Gap of a valence-bond solid of spins 3/2, 1 and 2

An infinite chain repeats the sites A, B, C, D, E, F, of spins 3/2, 1, 3/2, 2, 2, 2. H = Σhᵢ has 3P(5/2) on AB, 4P(5/2) on BC, 2P(5/2) + 2P(7/2) on CD, P(3) + P(4) on DE, P(3) + P(4) on EF and P(5/2) + P(7/2) on FA, where P(J) projects two neighbours on total spin J. Bound the bulk gap Δ.

All bounds are rounded outwards (lower ones down, upper ones up). The percentage width comes from the printed bounds, as does the percentage after “at least”, which is rounded down.

The ground state Ω has n = 1, 1, 2, 2, 2, 2 spin-½ singlets on AB, BC, CD, DE, EF, FA, which caps J at 3/2, 3/2, 3/2, 2, 2, 3/2, and is unique by the AKLT argument. With x = Sᵢ·Sᵢ₊₁:
AB: J = 1/2, 3/2, 5/2 has x = −5/2, −1, 3/2, so h = 3(2x + 5)(x + 1)/20
BC: J = 1/2, 3/2, 5/2 has x = −5/2, −1, 3/2, so h = (2x + 5)(x + 1)/5
CD: J = 1/2, 3/2, 5/2, 7/2 has x = −9/2, −3, −1/2, 3, so h = −(2x + 9)(x + 3)(x − 4)/45
DE, EF: J = 0, 1, 2, 3, 4 has x = −6, −5, −3, 0, 4, so h = −(x + 6)(x + 5)(x + 3)(3x − 14)/1260
FA: J = 1/2, 3/2, 5/2, 7/2 has x = −9/2, −3, −1/2, 3, so h = −(2x + 9)(x + 3)(x − 4)/90

Upper bounds. The single mode ΣuᵢSᵢᶻΩ is orthogonal to Ω. Sᵢᶻ raises a bond's total spin J by at most 1, so the bond costs K|uᵢ − uᵢ₊₁|², with K the product of the top J's probability, the mean squared matrix element and the first penalty. Correlations are ⟨SᵢᶻSⱼᶻ⟩ = (Sᵢ+1)(Sⱼ+1)/3 times −n/(n+2) for each bond between.
bond | J: probability | squared element | K | −n/(n+2)
AB | 1/2: 4/9, 3/2: 5/9 | 3/2 → 5/2: 3/10 | 1/2 | −1/3
BC | 1/2: 4/9, 3/2: 5/9 | 3/2 → 5/2: 3/10 | 2/3 | −1/3
CD | 1/2: 1/2, 3/2: 1/2 | 3/2 → 5/2: 7/10 | 7/10 | −1/2
DE | 0: 1/5, 1: 9/20, 2: 7/20 | 2 → 3: 4/5 | 7/25 | −1/2
EF | 0: 1/5, 1: 9/20, 2: 7/20 | 2 → 3: 4/5 | 7/25 | −1/2
FA | 1/2: 1/2, 3/2: 1/2 | 3/2 → 5/2: 7/10 | 7/20 | −1/2
For uᵢ = (−1)ⁱ a cell has energy 833/75 and squared norm 4648/143, so Δ ≤ 0.342. Multiplying uᵢ by 1, 0, 0, 2, 4, 3 on A, B, C, D, E, F changes these to 327/10 and 253691/1716, so Δ ≤ 0.222. Optimizing a plane wave that alters Ω's matrix-product tensors on 1, 2, 3 sites (27, 107, 395 parameters, 0.6 s) gives Δ ≤ 0.219, 0.186, 0.183 at a phase per cell of 0. On 2 sites, waves with Sᶻ = 0, 1, 2 give 0.186, 0.186, 0.514.

On three sites the penalized spins of the two bonds overlap by 6j symbols. The lowest sectors of h₁ + h₂ with several states in which both bonds can be penalized:
sites | total spin | bond spins | overlaps | least nonzero level
ABC | 1 | 5/2 × 5/2 | [[1/10]] | 25E² − 175E + 297 = 0, E = (35 − √37)/10
ABC | 2 | 5/2 × 5/2 | [[3/10]] | 25E² − 175E + 273 = 0, E = (35 − √133)/10
ABC | 3 | 5/2 × 5/2 | [[3/5]] | 25E² − 175E + 192 = 0, E = (35 − √457)/10
BCD | 3/2 | 5/2 × 5/2 | [[3/10]] | 25E² − 150E + 182 = 0, E = (15 − √43)/5
BCD | 5/2 | 5/2 × 5/2,7/2 | [[6√14/35,1/√35]] | (E − 2)(25E² − 150E + 112) = 0, E = (15 − √113)/5
BCD | 7/2 | 5/2 × 5/2,7/2 | [[3√105/35,2√70/35]] | 2
CDE | 3/2 | 5/2,7/2 × 3 | [[3√21/35], [√7/35]] | (E − 2)(25E² − 75E + 42) = 0, E = (15 − √57)/10
CDE | 5/2 | 5/2,7/2 × 3,4 | [[13√14/70,3√30/70], [3√42/70,√10/70]] | 875E⁴ − 5250E³ + 10295E² − 7260E + 1344 = 0, E = 0.2832
CDE | 7/2 | 5/2,7/2 × 3,4 | [[2√105/35,4/7], [√70/14,√6/14]] | (E − 3)(35E² − 105E + 66) = 0, E = 0.8964
DEF | 2 | 3,4 × 3,4 | [[1/2,3√7/70], [3√7/70,1/70]] | (175E² − 260E + 84)(175E² − 440E + 264) = 0, E = (26 − 2√22)/35
DEF | 3 | 3,4 × 3,4 | [[7/10,√21/14], [√21/14,1/14]] | (35E² − 43E + 6)(35E² − 97E + 60) = 0, E = (43 − √1009)/70
DEF | 4 | 3,4 × 3,4 | [[1/2,√77/14], [√77/14,3/14]] | 5/7
EFA | 3/2 | 3 × 5/2,7/2 | [[3√21/35,√7/35]] | 3/5
EFA | 5/2 | 3,4 × 5/2,7/2 | [[13√14/70,3√42/70], [3√30/70,√10/70]] | 875E⁴ − 3500E³ + 4710E² − 2420E + 336 = 0, E = 0.2156
EFA | 7/2 | 3,4 × 5/2,7/2 | [[2√105/35,√70/14], [4/7,√6/14]] | (E − 2)(35E² − 70E + 33) = 0, E = (35 − √70)/35
FAB | 3/2 | 5/2 × 5/2 | [[3/10]] | 100E² − 400E + 273 = 0, E = (20 − √127)/10
FAB | 5/2 | 5/2,7/2 × 5/2 | [[6√14/35], [1/√35]] | (E − 1)(25E² − 100E + 42) = 0, E = (10 − √58)/5
FAB | 7/2 | 5/2,7/2 × 5/2 | [[3√105/35], [2√70/35]] | 1
Over all sectors, listed or not, the nonzero levels are at least 1.3622 on ABC; 0.8739 on BCD; 0.2832 on CDE; 0.1605 on DEF; 0.2155 on EFA; 0.4768 on FAB. As H² ≥ Σ(hᵢ + hᵢ₊₁)² − Σhᵢ², and h² is at most its largest weight times h, H² ≥ γH holds with γ, set by BC, equal to 1.3622 + 0.8739 − 4, which is not positive.

Lower bounds. Let εₘ be the least nonzero level of m consecutive terms with open ends. Terms more than 1 apart commute, so their products are ≥ 0, and ‖h‖ ≤ 4. Squaring the block and adding its translates, as Knabe did, then gives Δ ≥ (mεₘ − 4)/(m − 1), which no length below makes positive. More flexibly, a semidefinite program makes Σᵢⱼhᵢhⱼ/(m − |i − j|) − γΣhᵢ/m + Y⊗1 − 1⊗Y ≥ 0 on the block, where Y acts on the excited states of m − 1 terms, within each total spin. Over all translates Y cancels and only distant products are missing, so H² ≥ γH and Δ ≥ γ.
m | largest matrix | εₘ ≥ | its total spin and sites | unknowns in Y | γ | seconds
2 | 5 | 0.1605 | 3, DEF | 10 | fails (≈ −0.67) | 0.08
3 | 15 | 0.1640 | 3/2, DEFA | 125 | 0.0609 | 0.4
4 | 52 | 0.1746 | 5/2, DEFAB | 1524 | 0.159 | 2
5 | 147 | 0.1763 | 1, DEFABC | – | not run | 0.4

What mattered at m = 4. Each version of that inequality is limited by a worst block state (uncertified), whose products at distance 0, 1, … add up to about the best γ, in units of its energy. With Y = 0 it has 4, 18, 53, 25% of its energy on successive terms, whereas Y forces equal shares, on average over where the block starts.
version | % of its energy in the leading parts of h | products by distance | γ
Y = 0 | DE(3): 51, EF(3): 24, CD(5/2): 17, BC(5/2): 4, the rest: 4 | 1.296, −1.541, 0.163, 0.006 | none
no products beyond distance 1 | DE(3): 29, EF(3): 25, FA(5/2): 19, CD(5/2): 13, the rest: 14 | 1.377, −1.493 | none
full | EF(3): 35, DE(3): 32, FA(5/2): 20, CD(5/2): 7, the rest: 6 | 1.164, −1.132, 0.119, 0.009 | 0.159

So 0.159 ≤ Δ ≤ 0.183, a width of 13% of the upper bound. The bound from the best explicit u above is too high by at least 21%.